Spin conditions in density-matrix bounds: CH₃AsH, (7e, 7o)

The model geometry is Cs, with these bond lengths in Å: C–As 1.97; C–H1 1.09; C–H2, C–H3 1.10; As–H4 1.53. Angles: H1–C–As 109°, H2–C–As 111°, H4–As–C 94°. Dihedrals: H2–C–As–H4 −60°, H1–C–As–H4 180°. H is the Coulomb Hamiltonian of 7 electrons in the 7 natural orbitals of a ²A″ CASSCF/def2-SVP solution, with 18 inner orbitals (14 a′, 4 a″) kept full. This finite model is defined by its integrals in double precision, and its lower bounds say nothing about the continuum.

Orbitals (Cs labels; main atomic weights):
1 (a′): σ(C–H2, C–H3); H2/H3 1s 43%, C 2p 28%
2 (a″): σ(C–H2, C–H3); C 2p 56%, H2/H3 1s 42%
3 (a′): σ(C–As); C 2p 47%, As 4p 42%
4 (a″): As 4p
5 (a′): σ*(C–As); As 4p 43%, C 2p 26%
6 (a″): σ*(C–H2, C–H3); H2/H3 1s 51%, C 2p 38%, non-valence 10%
7 (a′): σ*(C–H2, C–H3); H2/H3 1s 50%, C 2p 23%

The determinant Φ with occupations |2221000⟩ and unpaired spins up lies at −2274.0654 hartree. E is H's lowest doublet eigenvalue, in millihartree (mEh) from there, and −E will be called the correlation energy. How much does each way of imposing the spin tighten the lower bound, and can the bounds order the doublet and the quartet of this H?

Energy bounds are rounded outwards (lower ones down, upper ones up). The gaps and percentages that follow come from the printed numbers.

⟨H⟩ is linear in the one- and two-electron density matrices (the moments), so its minimum under conditions that every state obeys is a lower bound, here certified in interval arithmetic. The minimizing moments are called the optimum. With annihilators a, occupations n = a†a and their total N, ⟨B†B⟩ ≥ 0 for any linear combination B of monomials aa (D), a†a† (Q) or a†a (G). For aaa (T1) or a†aa (T2), the three-electron terms cancel in ⟨B†B + BB†⟩ ≥ 0. T2′ is ⟨B†B + CC†⟩ ≥ 0, where C is of type a†aa and B adds single annihilators to it.

Full CI (392 ²A″ functions) gives a state Ψ with the leading weights |2221000⟩ 0.965, |2201200⟩ 0.0094, |1121011⟩ 0.0064, |2021020⟩ 0.0039, |0221002⟩ 0.0032, |2111110⟩ 0.0029 and occupations 1.981, 1.978, 1.972, 1.000, 0.028, 0.021, 0.020. Ψ proves E ≤ −60.731 and is numerically exact, so a lower bound's gap to that is its own slack. The lowest quartet (⁴A″, led by |2211100⟩ 0.968, |1111111⟩ 0.0067) is at most 392.995 and the lowest sextet (⁶A″, led by |2111110⟩ 0.731, |1211101⟩ 0.252) is at most 1043.8.

With only ⟨X(N − 7)⟩ = 0, for X = 1 or a†a, every spin is admitted. ⟨X(S_z − 1/2)⟩ = 0 admits every S ≥ 1/2. ⟨S²⟩ = 3/4 can also be put on spin-averaged moments. One can also fix ⟨S²⟩ together with any S_z of the doublet. In the top component, S_z = 1/2, which is Ψ's and has 4 ↑ and 3 ↓ electrons, ⟨S₋S₊⟩ = 3/4 − 1/2×3/2 = 0, so ⟨XS₊⟩ = 0 as well.

Lower bounds on E, with gaps over the correlation energy (– was not run):
imposed | moments | DQG | DQG+T1 | DQG+T1+T2′ | seconds | ⟨S²⟩ at DQG
no spin | 353 | −67.15 (11%) | −62.546 (3.0%) | −60.932 (0.33%) | 0.09/0.2/1.6 | 0.74
S², averaged | 353 | −67.14 (11%) | −62.294 (2.6%) | −60.932 (0.33%) | 0.08/0.2/1.3 | 0.75
S_z = 1/2 alone | 903 | −64.92 (6.9%) | −61.722 (1.6%) | – | 0.5/0.9 | 0.75
S², S_z = 1/2, S₊ | 903 | −64.88 (6.8%) | −61.705 (1.6%) | −60.855 (0.20%) | 0.5/0.9/6.8 | 0.75

The top component closes 35% of the averaged DQG gap.

Even in the top component, the DQG optimum violates T1, for example on orbitals 2 [σ(C–H2, C–H3)] and 6, 7 [σ*(C–H2, C–H3)]. Take B₁ = a₇↓a₇↑a₆↑ and B₂ = a₆↑a₂↓a₂↑ (braces are anticommutators).
rounded mean of | Ψ | DQG
{B₁†, B₁} = n₆↑n₇↑n₇↓ + (1−n₆↑)(1−n₇↑)(1−n₇↓) = 1 − n₆↑ − n₇↑ − n₇↓ + n₆↑n₇↑ + n₆↑n₇↓ + n₇↑n₇↓ | 0.9786 | 0.9804
{B₂†, B₂} = n₂↑n₂↓n₆↑ + (1−n₂↑)(1−n₂↓)(1−n₆↑) | 0.0020 | 0.0004
{B₁†, B₂} = [n₆↑ + (1−n₆↑)]a†₇↑a†₇↓a₂↓a₂↑ = a†₇↑a†₇↓a₂↓a₂↑ | −0.0324 | −0.0345
In the last column the cross term's size exceeds the Cauchy–Schwarz limit √(0.9804×0.0004) = 0.0198. For B = B₁ + 19B₂, ⟨B†B + BB†⟩ = 0.9804 + 361×0.0004 − 38×0.0345 = −0.1862, against 0.4694 in Ψ. Alone, this 2×2 block gains next to nothing.

There too, the DQG optimum violates T2, for example on orbitals 1, 2 [σ(C–H2, C–H3)] and 6, 7 [σ*(C–H2, C–H3)]. Take B₁ = a†₁↑a₇↓a₂↓ and B₂ = a†₇↑a₇↓a₆↓.
rounded mean of | Ψ | DQG
{B₁†, B₁} = (1−n₁↑)n₂↓n₇↓ + n₁↑(1−n₂↓)(1−n₇↓) = n₁↑ − n₁↑n₂↓ − n₁↑n₇↓ + n₂↓n₇↓ | 0.0100 | 0.0111
{B₂†, B₂} = n₆↓(1−n₇↑)n₇↓ + (1−n₆↓)n₇↑(1−n₇↓) | 0.0017 | −0.0002
{B₁†, B₂} = [n₇↓ + (1−n₇↓)]a†₂↓a†₇↑a₆↓a₁↑ = a†₂↓a†₇↑a₆↓a₁↑ | −0.0028 | −0.0028
The last column's −0.0002 for B₂ is already impossible, and the cross term makes it worse. For B = B₁ + 3B₂, ⟨B†B + BB†⟩ = 0.0111 − 9×0.0002 − 6×0.0028 = −0.0075, against 0.0085 in Ψ. Alone, this 2×2 block gains next to nothing.

With averaged moments, the DQG optimum violates T1, for example on orbitals 3 [σ(C–As)], 4 [As 4p] and 5 [σ*(C–As)]. Take B₁ = a₄↑a₃↓a₃↑ and B₂ = a₅↑a₄↓a₃↑.
rounded mean of | averaged Ψ | DQG
{B₁†, B₁} = n₃↑n₃↓n₄↑ + (1−n₃↑)(1−n₃↓)(1−n₄↑) = 1 − n₃↑ − n₃↓ − n₄↑ + n₃↑n₃↓ + n₃↑n₄↑ + n₃↓n₄↑ | 0.4960 | 0.4955
{B₂†, B₂} = n₃↑n₄↓n₅↑ + (1−n₃↑)(1−n₄↓)(1−n₅↑) | 0.0016 | 0.0008
{B₁†, B₂} = [n₃↑ + (1−n₃↑)]a†₃↓a†₄↑a₅↑a₄↓ = a†₃↓a†₄↑a₅↑a₄↓ | −0.0139 | −0.0371
In the last column the cross term's size exceeds the Cauchy–Schwarz limit √(0.4955×0.0008) = 0.0199. For B = B₁ + 9B₂, ⟨B†B + BB†⟩ = 0.4955 + 81×0.0008 − 18×0.0371 = −0.1075, against 0.3754 in the averaged Ψ.

The quartet is bounded with averaged moments and ⟨S²⟩ = 15/4. With the top component's bounds and the two trial energies, that encloses its height above the doublet.
conditions | quartet ≥ | at least | at most
DQG | 271.0 | 271.0 − (−60.731) = 331.731 | 392.995 − (−64.88) = 457.875
DQG+T1 | 295.5 | 295.5 − (−60.731) = 356.231 | 392.995 − (−61.705) = 454.700
DQG+T1+T2′ | 296.8 | 296.8 − (−60.731) = 357.531 | 392.995 − (−60.855) = 453.850
DQG proves that the doublet is the lower of the two in these orbitals, and the last rung pins the splitting to a width of 96.319, or 21% of the trial energies' difference.